The spin of three strongly repelling electrons on a seven-site cluster with 11 bonds

The seven sites have one orbital each, and the 11 bonds are 1–2–3–4–5–6, 1–3, 1–4, 1–5, 1–6, 1–7 and 4–7. The Hamiltonian is H = −t Σ hᵢⱼ + U Σ nᵢ↑nᵢ↓, where hᵢⱼ = Σσ (c†ᵢσ cⱼσ + h.c.) hops along a bond. Here t = −1, so energies are in units of |t|.

This finite Hubbard model holds three electrons, and E(S) is its lowest energy with total spin S. Which spin does the ground state have at large U, and from which U on can that be proved?

Each U that suffices for the proof is rounded up (after a tiny safety margin that can shift even round values), as are bounds marked ≤, and any U up to which a trial state wins is rounded down. Ratios and percentages come from the printed numbers.

The one-electron levels are −2, −1.7936, −1, −0.2841, 0.5575, 1 and 3.5201. The fully polarized state fills the lowest three, for an energy of −4.7936 at any U. Let T be the hopping, P project on states with no doubly occupied site, and Q = 1 − P. At U = ∞ only PTP is left.

S | multiplets in P | in Q | lowest of T | lowest of PTP
1/2 | 70 | 42 | −5.7936 | −4.6817
3/2 | 35 | 0 | −4.7936 | −4.7936

The quartet wins at U = ∞, and since that state feels no repulsion, its energy E* ≈ −4.7936 is an upper bound at every U. For another spin, let γ be the height of PTP above E*, and κ the depth of T below E*, so that Q(H − E*)Q ≥ U − κ. With B = QTP, the Schur complement shows that this spin lies above E* once U > κ + ‖B(PTP − E*)⁻¹B†‖, and more crudely once U > κ + ‖B‖²/γ. For S = 1/2 the crude value is about 1.0000 + 16.68/0.1119. Keeping all of QHQ gives the exact U at which the spin passes E*. Each value is rounded up and verified (0.03 s in all), and covers every larger U.

S | κ | γ | ‖B‖² | U that suffices: crude | with the resolvent | with all of QHQ
1/2 | 1.0000 | 0.1119 | 16.68 | 151 | 25.7 | 21.7

So the ground state is a quartet for every U ≥ 21.7. The crude test asks for 7.0 times that, and the resolvent for 1.18 times. Trial states show where full polarization fails. Moving the top electron to the lowest orbital with its spin reversed gains 1.0000, and costs U times the double occupancy Σ⟨nᵢ↑⟩⟨nᵢ↓⟩ = 0.590×0.200 + 2×0.219×0.200 + 0.400×0.200 + 0.210×0.200 ≈ 0.328. A Gutzwiller factor g on the doubly occupied amplitudes trades one for the other.

g | ⟨T⟩ − E* ≤ | double occupancy ≤ | beats E* for U <
1 | −0.9999 | 0.32764 | 3.05
0.7 | −0.8679 | 0.19276 | 4.50
0.5 | −0.5950 | 0.10860 | 5.47
0.3 | −0.1470 | 0.04202 | 3.49
0.2 | 0.1408 | 0.01912 | never

The best state with one reversed spin beats E* up to U = 21.6. The threshold for full polarization therefore lies between 21.6 and 21.7. The table's best Gutzwiller state gets to 25% of the latter. Uncertified values of E(S) − E*, for the spins that depend on U, are:

U | S = 1/2
1 | −0.733
2 | −0.555
5 | −0.280
10 | −0.113
20 | −0.009
50 | 0.062
100 | 0.087

Other electron numbers N < 7 go the same way.

N | E* | other S | κ | γ | ‖B‖² | U with the resolvent | with all of QHQ
2 | −3.7936 (S = 1) | 0 | 0.2064 | 0.2657 | 15.83 | 5.8 | 1.8
4 | −5.1485 (S = 1) | 0 | 2.4387 | 0.2274 | 20.81 | 25.3 | 20.1
4 | the same | 2 | −0.0708 | 0.0708 | 0.00 | 0 | 0
5 | −4.5201 (S = 5/2) | 1/2 | 4.0671 | 0.0885 | 21.55 | 106 | 99.6
5 | the same | 3/2 | 2.5576 | 0.0395 | 17.35 | 111 | 107
6 | −3.5201 (S = 3) | 0 | 6.0671 | 0.3208 | 24.14 | 37.8 | 30.4
6 | the same | 1 | 5.3512 | 0.1626 | 21.62 | 48.2 | 41.5
6 | the same | 2 | 3.0001 | 0.0672 | 16.97 | 56.1 | 51.7